# Decoupling the two spins with squares of Cholesky vectors: one N–S π bond and three lone pairs of the molecule NC(N=S)N=S

The molecule CH₃N₃S₂ (SMILES NC(N=S)N=S, with its heavy atoms numbered from the left). Bond lengths in Å: N3–S4 1.54. We keep 8 electrons in 5 localized RHF/6-31G orbitals, and freeze the other 54. Filled in the mean field: 1 = s(S4), 2 = sp(N3), 3 = π(N3–S4), 4 = p(S4). Empty: 5 = π*(N3–S4). The exchange integrals (pq|pq) listed below are rounded up, to keep the repulsion positive.

H = Σ h_pq E_pq + ½ Σ (pq|rs) (E_pq E_rs − δ_qr E_ps), where E_pq = a†_p↑ a_q↑ + a†_p↓ a_q↓. It is defined by these rounded integrals, in millihartree, with h_pq = h_qp and (pq|rs) = (qp|rs) = (rs|pq). Any others are zero.
h11 = −3368, h22 = −3227, h33 = −3144, h44 = −2981, h55 = −2978, h12 = 37, h13 = 2, h14 = −23, h15 = 1, h23 = 1, h24 = −103, h25 = 2, h35 = −88
(11|11) = 559, (11|22) = 243, (11|33) = 362, (11|44) = 475, (11|55) = 370, (22|22) = 773, (22|33) = 434, (22|44) = 269, (22|55) = 477, (33|33) = 433, (33|44) = 356, (33|55) = 443, (44|44) = 481, (44|55) = 354, (55|55) = 473
(12|12) = 2, (13|13) = 45, (14|14) = 98, (15|15) = 53, (23|23) = 32, (24|24) = 3, (25|25) = 43, (34|34) = 15, (35|35) = 150, (45|45) = 14
(11|12) = −2, (11|14) = −1, (11|15) = −1, (11|23) = −1, (11|35) = −106, (22|12) = −5, (22|14) = 10, (22|24) = 1, (22|25) = −2, (22|35) = 183, (33|12) = −6, (33|14) = 1, (33|24) = 6, (33|35) = 48, (44|12) = −6, (44|14) = 2, (44|23) = −1, (44|24) = 4, (44|35) = −70, (55|12) = −6, (55|14) = 1, (55|24) = 3, (55|35) = 72
(12|14) = −3, (12|24) = −1, (13|15) = −48, (13|23) = 1, (13|25) = 4, (13|35) = 1, (14|24) = −3, (15|23) = −4, (15|25) = −7, (23|25) = 36, (23|34) = 1, (23|35) = 1, (23|45) = −1, (24|35) = 1, (25|45) = −2, (34|45) = −13

Proved bounds are rounded outwards, and the gaps between them come from the printed numbers. Means, estimates and other approximate numbers below are rounded one at a time, so a list of them can miss its exact total in the last digit, and one that shows as zero may just be small. The bounds and gains that are used to compare choices come from unrounded coefficients, so a proof with rounded ones can differ from them. Choices that are combined are tuned again together, so their gains do not simply add.

The aim is to bound the lowest energy E of 8 electrons from below. Every level has a state with four electrons of each spin. One spin then has 5 states, against 25 for both together. So the plan is to pay for the repulsion between opposite spins with squares, and to solve what is left for each spin exactly.

## A trial state

H is small enough to diagonalize numerically, so we use the ground state and its energy to choose a short trial state, allowing up to seven configurations and 26 determinants in all. For an upper bound, mix these configurations, where |2↑2↓2⟩ means a†_1↑ a†_1↓ a†_2↑ a†_3↑ a†_3↓ a†_4↓ a†_5↑ a†_5↓ acting on the vacuum, and so on:
φ1 = |22220⟩
φ2 = |22022⟩
φ3 = |20222⟩
φ4 = |02222⟩
φ5 = |2↑2↓2⟩ − |2↓2↑2⟩
The determinant |22220⟩ has the energy −2·3368 − 2·3227 − 2·3144 − 2·2981 + 559 + 773 + 433 + 481 + 4·243 + 4·362 + 4·475 + 4·434 + 4·269 + 4·356 − 2·2 − 2·45 − 2·98 − 2·32 − 2·3 − 2·15 = −15028. By the Slater–Condon rules, the lower triangle of ⟨φi|H + 15028|φj⟩ is
φ1: 0
φ2: 150, 532
φ3: 43, 32, 722
φ4: 53, 45, 2, 1346
φ5: 4, −2, −154, 6, 510
Take ψ = 100 φ1 − 26 φ2 − 5 φ3 − 3 φ4 − 2 φ5. Then ⟨ψ|H + 15028|ψ⟩ = −452380 and ⟨ψ|ψ⟩ = 10718, so E ≤ −15028 − 452380/10718 ≤ −15070.2.

## The repulsion between the spins

For one spin, let δn1 be the occupation of orbital 1 less its value in φ1, let T12 = a†_1 a_2 + a†_2 a_1, and so on, and let X_pq be δn_p for p = q and T_pq for p < q. Then
H = −6524 + H↑ + H↓ + C, with C = Σ (pq|rs) X_pq↑ X_rs↓.
Here H↑ has all the terms that act only on up electrons, along with the mean field of the down electrons in φ1, and likewise H↓. Eliminate δn5, since the δn add up to zero, and factorize C by Cholesky's method, each time taking the largest remaining diagonal element among the T that excite φ1. With the vectors rounded, and their weights lowered to keep the rest positive,
C = 147 L1↑ L1↓ + 52 L2↑ L2↓ + 41 L3↑ L3↓ + 13 L4↑ L4↓ + C′
L1 = T35 − 1.19 δn1 + 0.74 δn2 − 0.16 δn3 − 0.95 δn4 + 0.01 T13 + 0.01 T23 + 0.01 T24
L2 = T15 − 0.02 δn1 − 0.91 T13 − 0.08 T23 − 0.13 T25
L3 = T25 − 0.05 δn2 − 0.05 T13 − 0.01 T15 + 0.84 T23 − 0.05 T45
L4 = T45 − 0.01 δn2 − 0.01 T13 + 0.05 T23 − 0.94 T34
Exact elimination shows that the matrix of C′ is positive too, so C′ is a sum of more such terms.

## The plain squares

The square (L↑ + L↓)² shows that L↑ L↓ ≥ −½ L↑² − ½ L↓². Using this for every term cancels the repulsion within each spin too, and leaves each spin the one-electron operator
F = −4382 − 468.5 δn1 − 215.5 δn2 − 311.5 δn3 − 124.5 δn4 − 56.5 δn5 + 7 T12 + 2 T13 + T14 − T15 − 3 T23 − 81.5 T24 − 1.5 T25 − 25.5 T35
Its lowest eigenvalue, rounded down and checked in exact arithmetic, gives Onsager's bound, E ≥ −6524 − 2·4384.6 = −15293.2, which is about 223.0 below the upper bound. In φ1, each T_ia from a filled to an empty orbital has ⟨T_ia²⟩ = 1, so these squares have the mean Σ (ia|ia) = 53 + 43 + 150 + 14 = 260.

## Squares that nearly vanish

Let A be the anti-Hermitian partner of L, with a†_i a_a − a†_a a_i in place of each such T_ia, and no other terms. Then L + A annihilates φ1. For any w > 0 and any y,
w |L↑ + y A↑ + L↓/4w|² = ½ L↑ L↓ + w |L↑ + y A↑|² + L↓²/16w,
where |B|² = B†B, and the same square with the spins exchanged pays for the other half. The plain square has w = ¼ and y = 0. With y near 1, a larger w lowers φ1 less, but lowers the state that L excites more. Suppose that L has the weight K, and that the state excited by its first T lies Δ above φ1 in F. If nothing else mattered, the best values would be w = √(Δ² + K²)/4K and y = Δ/√(Δ² + K²), and would raise the bound by K + Δ − √(Δ² + K²).

That estimate takes each vector alone, and ignores all other states and terms. The last column is what each really adds to those above it, with every w and y tuned (computed, not proved).

| vector | K | Δ | estimated w | estimated gain | computed gain |
| --- | --- | --- | --- | --- | --- |
| L1 | 147 | 255 | 0.5 | 107.7 | 45.3 |
| L2 | 52 | 412 | 2.0 | 48.7 | 0.0 |
| L3 | 41 | 159 | 1.0 | 35.8 | 5.6 |
| L4 | 13 | 68 | 1.3 | 11.8 | 4.3 |

Treat L1 and L3, and keep the plain squares for the rest. Each spin is then left with the matrix F − Σ K (w |L + y A|² + L²/16w − ½ L²). Rounding can spoil the best w and y, so for a proof we tune them three times, with different safety margins, and keep the best rounded set.
Tuning gives (w, y) = (0.27, 0.98) for L1 and (w, y) = (0.27, −0.45) for L3. With one spin's occupations written in a row, the diagonal elements of its matrix are then about
11110: −4355, 11101: −4314, 11011: −4243, 10111: −4216, 01111: −3970
Its lowest eigenvector has a weight of about 0.07 on the mean field, and its lowest eigenvalue is at least −4360.1. So E ≥ −6524 − 2·4360.1 = −15244.2.

The lower bound is at most 174.0 below the upper bound. Evaluating each nonnegative part in ψ shows where that slack lies.

| part | slack |
| --- | --- |
| the squares for L1 | 17.3 |
| the squares for L3 | 60.0 |
| the plain squares for the rest of C | 70.9 |
| each spin's matrix, above its lowest eigenvalue | 25.7 |
| rounding of the total and of the rows above | 0.1 |

## Recentring

Each spin can now move away from the mean field without paying for the repulsion between the two spins' displacements. To make it pay, measure each X from a new centre x. Then
C = Σ (pq|rs) [(X↑ − x)_pq (X↓ − x)_rs + x_pq (X↑ + X↓ − x)_rs].
Treat the first term as before, with the same A, and give each spin its own linear term and half of the constant. The best centres are the means of the X in the lowest state, or mixture of states, that results.

In the present eigenvector, the largest means are about −0.71 for δn4, 0.93 for δn5 and 0.80 for T24. With every vector treated, and the centres tuned to suit, going back to the plain square would lose about 34.7 for L2 and 0.3 for L4 (computed, not proved). So treat L2 too. For that choice, a numerical search leads to the centres −0.14 for δn2, −0.02 for δn3, −0.28 for δn4, 0.44 for δn5, 0.01 for T12, −0.01 for T13, −0.01 for T14, 0.01 for T23, 0.4 for T24, 0.01 for T25, −0.03 for T34 and −0.13 for T35.
Tuning gives (w, y) = (0.37, 0.91) for L1, (w, y) = (1.13, 0.86) for L2 and (w, y) = (0.3, 0.65) for L3. With one spin's occupations written in a row, the diagonal elements of its matrix are then about
11110: −4316, 11101: −4257, 11011: −4315, 10111: −4204, 01111: −4156
Its lowest eigenvector has a weight of about 0.62 on the mean field, and its lowest eigenvalue is at least −4316.1. So E ≥ −6524 − 2·4316.1 = −15156.2.

The lower bound is at most 86.0 below the upper bound. Evaluating each nonnegative part in ψ shows where that slack lies.

| part | slack |
| --- | --- |
| the squares for L1 | 5.5 |
| the squares for L2 | 12.2 |
| the squares for L3 | 17.8 |
| the plain squares for the rest of C | 49.3 |
| each spin's matrix, above its lowest eigenvalue | 1.2 |

## Result

So −15156.2 ≤ E ≤ −15070.2 is proved for this Hamiltonian. The window is 86.0 millihartree wide, against the 42.2 by which the upper bound lies below the mean-field determinant. Diagonalizing in floating point gives E ≈ −15070.7, which isn't part of the proof.

# The same method for 8 electrons in 6 orbitals of nitrosamine with its H4–N1–N2–O dihedral at 90°

Nitrosamine (H₂N₂O, SMILES NN=O, with its heavy atoms numbered from the left), turned about its N1–N2 bond so that the dihedral H4–N1–N2–O is 90° (from 0°). Bond lengths in Å: N1–N2 1.31; N2–O 1.22. We keep 8 electrons in 6 localized RHF/cc-pVDZ orbitals, and freeze the other 16. Filled in the mean field: 1 = σ(N1–N2), 2 = sp(N2), 3 = π(N2–O), 4 = p(N1). Empty: 5 = π*(N2–O), 6 = σ*(N1–N2). The exchange integrals (pq|pq) listed below are rounded up, to keep the repulsion positive.

H = Σ h_pq E_pq + ½ Σ (pq|rs) (E_pq E_rs − δ_qr E_ps), where E_pq = a†_p↑ a_q↑ + a†_p↓ a_q↓. It is defined by these rounded integrals, in units of 5 millihartree, with h_pq = h_qp and (pq|rs) = (qp|rs) = (rs|pq). Any others are zero.
h11 = −964, h22 = −801, h33 = −681, h44 = −674, h55 = −681, h66 = −714, h12 = −39, h16 = 41, h24 = −22, h26 = 22, h35 = −111, h46 = −2
(11|11) = 169, (11|22) = 104, (11|33) = 83, (11|44) = 111, (11|55) = 98, (11|66) = 151, (22|22) = 163, (22|33) = 91, (22|44) = 64, (22|55) = 110, (22|66) = 108, (33|33) = 115, (33|44) = 56, (33|55) = 113, (33|66) = 84, (44|44) = 131, (44|55) = 63, (44|66) = 109, (55|55) = 122, (55|66) = 100, (66|66) = 147
(12|12) = 5, (13|13) = 3, (14|14) = 9, (15|15) = 5, (16|16) = 38, (23|23) = 6, (24|24) = 1, (25|25) = 13, (26|26) = 8, (35|35) = 37, (36|36) = 3, (46|46) = 7, (56|56) = 6
(11|12) = 3, (11|14) = −1, (11|16) = −2, (11|24) = 4, (11|26) = −11, (11|35) = 25, (11|46) = 1, (22|12) = 4, (22|14) = 3, (22|16) = −27, (22|24) = −1, (22|26) = 4, (22|35) = 31, (33|14) = −3, (33|16) = −17, (33|26) = 3, (33|35) = −10, (44|12) = −1, (44|14) = 1, (44|16) = 25, (44|24) = 2, (44|26) = −8, (44|35) = 10, (44|46) = 1, (55|12) = 2, (55|14) = −1, (55|16) = −22, (55|26) = 1, (55|35) = 4, (66|12) = 2, (66|16) = −2, (66|24) = 2, (66|26) = −7, (66|35) = 24, (66|46) = 1
(12|14) = 2, (12|16) = −4, (12|24) = 1, (12|26) = −4, (12|35) = 3, (12|46) = 1, (13|15) = 3, (13|23) = 2, (13|25) = 3, (13|36) = −2, (13|56) = −3, (14|24) = −1, (14|26) = −1, (14|35) = 1, (14|46) = 6, (15|23) = 3, (15|25) = 4, (15|36) = −3, (15|56) = −4, (16|26) = −3, (16|35) = −9, (23|25) = 8, (23|36) = −1, (23|56) = −2, (24|26) = −1, (24|46) = −1, (25|36) = −2, (25|56) = −4, (26|35) = −2, (36|56) = 3

The aim is to bound the lowest energy E of 8 electrons from below. Every level has a state with four electrons of each spin. One spin then has 15 states, against 225 for both together.

## A trial state

H is small enough to diagonalize numerically, so we use the ground state and its energy to choose a short trial state, allowing up to seven configurations and 26 determinants in all. For an upper bound, mix these configurations, where |↑↓2202⟩ means a†_1↑ a†_2↓ a†_3↑ a†_3↓ a†_4↑ a†_4↓ a†_6↑ a†_6↓ acting on the vacuum, and so on:
φ1 = |222200⟩
φ2 = |220220⟩
φ3 = |022202⟩
φ4 = |202220⟩
φ5 = |↑2↑2↓↓⟩ − 2|↑2↓2↑↓⟩ + |↑2↓2↓↑⟩ + |↓2↑2↑↓⟩ − 2|↓2↑2↓↑⟩ + |↓2↓2↑↑⟩
φ6 = |020222⟩
φ7 = |↑↓2202⟩ − |↓↑2202⟩
The determinant |222200⟩ has the energy −2·964 − 2·801 − 2·681 − 2·674 + 169 + 163 + 115 + 131 + 4·104 + 4·83 + 4·111 + 4·91 + 4·64 + 4·56 − 2·5 − 2·3 − 2·9 − 2·6 − 2·1 = −3674. By the Slater–Condon rules, the lower triangle of ⟨φi|H + 3674|φj⟩ is
φ1: 0
φ2: 37, 153
φ3: 38, 0, 488
φ4: 13, 6, 0, 199
φ5: −54, −36, −36, 0, 4212
φ6: 0, 38, 37, 0, −54, 643
φ7: 6, 0, −62, 0, 0, 0, 800
Take ψ = 100 φ1 − 22 φ2 − 8 φ3 − 6 φ4 + φ5 + 2 φ6 − φ7. Then ⟨ψ|H + 3674|ψ⟩ = −133160 and ⟨ψ|ψ⟩ = 10602, so E ≤ −3674 − 133160/10602 ≤ −3686.55.

## The repulsion between the spins

For one spin, let δn1 be the occupation of orbital 1 less its value in φ1, let T12 = a†_1 a_2 + a†_2 a_1, and so on, and let X_pq be δn_p for p = q and T_pq for p < q. Then
H = −1596 + H↑ + H↓ + C, with C = Σ (pq|rs) X_pq↑ X_rs↓.
Eliminate δn6, since the δn add up to zero, and factorize C by Cholesky's method, each time taking the largest remaining diagonal element among the T that excite φ1. With the vectors rounded, and their weights lowered to keep the rest positive,
C = 37.3 L1↑ L1↓ + 34.5 L2↑ L2↓ + 12.9 L3↑ L3↓ + 7.4 L4↑ L4↓ + 6.7 L5↑ L5↓ + 3.7 L6↑ L6↓ + 1.1 L7↑ L7↓ + C′
L1 = T16 − 0.66 δn2 − 0.39 δn3 + 0.71 δn4 − 0.53 δn5 − 0.11 T12 − 0.08 T26 − 0.24 T35
L2 = T35 + 0.03 δn1 + 0.03 δn2 − 1.08 δn3 − 0.22 δn4 − 0.71 δn5 + 0.06 T12 + 0.03 T14 − 0.08 T26
L3 = T25 + 0.23 T13 + 0.31 T15 + 0.62 T23 − 0.15 T36 − 0.31 T56
L4 = T26 − 0.52 δn1 + 1.21 δn2 + 0.78 δn3 + 0.07 δn4 + 0.59 δn5 − 0.55 T12 − 0.12 T14 − 0.13 T24 + 0.01 T35
L5 = T46 − 0.14 δn2 − 0.14 δn3 − 0.14 δn5 + 0.14 T12 + 0.86 T14 − 0.14 T24
L6 = T15 + 0.55 T13 + 0.14 T23 − 0.64 T36 − 0.73 T56
L7 = T36 − 0.21 T13 − 0.03 T15 + 0.44 T23 − 0.05 T25 + 0.56 T56
Exact elimination shows that the matrix of C′ is positive too, so C′ is a sum of more such terms.

## The plain squares

The square (L↑ + L↓)² shows that L↑ L↓ ≥ −½ L↑² − ½ L↓². Using this for every term cancels the repulsion within each spin too, and leaves each spin the one-electron operator
F = −1094.5 − 144.5 δn1 − 55 δn2 − 73 δn3 − 24 δn4 − 4.5 δn5 + 85.5 δn6 − 31.5 T12 − 0.5 T14 + 3 T16 − 13.5 T24 + 4.5 T26 − 3 T35 + 1.5 T46
Its lowest eigenvalue, rounded down and checked in exact arithmetic, gives Onsager's bound, E ≥ −1596 − 2·1094.81 = −3785.62, which is about 99.07 below the upper bound. In φ1, each T_ia from a filled to an empty orbital has ⟨T_ia²⟩ = 1, so these squares have the mean Σ (ia|ia) = 5 + 38 + 13 + 8 + 37 + 3 + 7 = 111.

## Squares that nearly vanish

The last column is what each really adds to those above it, with every w and y tuned (computed, not proved).

| vector | K | Δ | estimated w | estimated gain | computed gain |
| --- | --- | --- | --- | --- | --- |
| L1 | 37.3 | 230 | 1.6 | 34.30 | 30.85 |
| L2 | 34.5 | 68.5 | 0.6 | 26.30 | 16.50 |
| L3 | 12.9 | 50.5 | 1.0 | 11.28 | 0.16 |
| L4 | 7.4 | 140.5 | 4.8 | 7.21 | 4.15 |
| L5 | 6.7 | 109.5 | 4.1 | 6.50 | 1.22 |
| L6 | 3.7 | 140 | 9.5 | 3.65 | 0.99 |
| L7 | 1.1 | 158.5 | 36.0 | 1.10 | 0.73 |

Treat L1, L2 and L4, and keep the plain squares for the rest.
Tuning gives (w, y) = (0.34, 0.99) for L1, (w, y) = (0.32, 0.97) for L2 and (w, y) = (0.47, 0.99) for L4. With one spin's occupations written in a row, the lowest diagonal elements of its matrix are then about
111100: −1068.7, 111010: −1062.1, 110110: −1046.0, 101110: −1033.1, 011110: −953.4, 111001: −974.3, 101101: −956.1, 110011: −951.9
Its lowest eigenvector has a weight of about 1.00 on the mean field, and its lowest eigenvalue is at least −1069.04. So E ≥ −1596 − 2·1069.04 = −3734.08.

The lower bound is at most 47.53 below the upper bound.

| part | slack |
| --- | --- |
| the squares for L1 | 8.36 |
| the squares for L2 | 3.69 |
| the squares for L4 | 2.06 |
| the plain squares for the rest of C | 28.25 |
| each spin's matrix, above its lowest eigenvalue | 5.16 |
| rounding of the total and of the rows above | 0.01 |

## Recentring

Each spin can now move away from the mean field without paying for the repulsion between the two spins' displacements. To make it pay, measure each X from a new centre x.

In the present eigenvector, the largest means are about −0.05 for T16, −0.10 for T35 and −0.04 for T46. With every vector treated, and the centres tuned to suit, going back to the plain square would lose about 9.52 for L3, 4.33 for L5, 3.16 for L6 and 0.75 for L7 (computed, not proved). So treat L3, L5 and L6 too. For that choice, a numerical search leads to the centres −0.01 for δn1, −0.09 for δn2, −0.05 for δn3, −0.13 for δn4, 0.27 for δn5, 0.01 for δn6, 0.05 for T12, −0.05 for T14, 0.08 for T16, 0.22 for T24, −0.03 for T26, 0.09 for T35 and 0.01 for T46.
Tuning gives (w, y) = (0.55, 0.96) for L1, (w, y) = (0.46, 0.88) for L2, (w, y) = (0.41, 0.84) for L3, (w, y) = (0.78, 1.05) for L4, (w, y) = (0.82, 0.95) for L5 and (w, y) = (0.65, 1.02) for L6. With one spin's occupations written in a row, the lowest diagonal elements of its matrix are then about
111100: −1056.1, 111010: −1044.9, 110110: −1054.9, 101110: −1035.6, 111001: −977.3, 101101: −973.7, 110011: −979.9, 100111: −982.9
Its lowest eigenvector has a weight of about 0.99 on the mean field, and its lowest eigenvalue is at least −1056.6. So E ≥ −1596 − 2·1056.6 = −3709.2.

The lower bound is at most 22.65 below the upper bound.

| part | slack |
| --- | --- |
| the squares for L1 | 4.36 |
| the squares for L2 | 1.34 |
| the squares for L3 | 3.62 |
| the squares for L4 | 1.43 |
| the squares for L5 | 1.22 |
| the squares for L6 | 1.08 |
| the plain squares for the rest of C | 6.80 |
| each spin's matrix, above its lowest eigenvalue | 2.80 |

## Result

So −3709.20 ≤ E ≤ −3686.55 is proved for this Hamiltonian. The window is 22.65 wide (about 113 millihartree), against the 12.55 by which the upper bound lies below the mean-field determinant. Diagonalizing in floating point gives E ≈ −3687.22, which isn't part of the proof.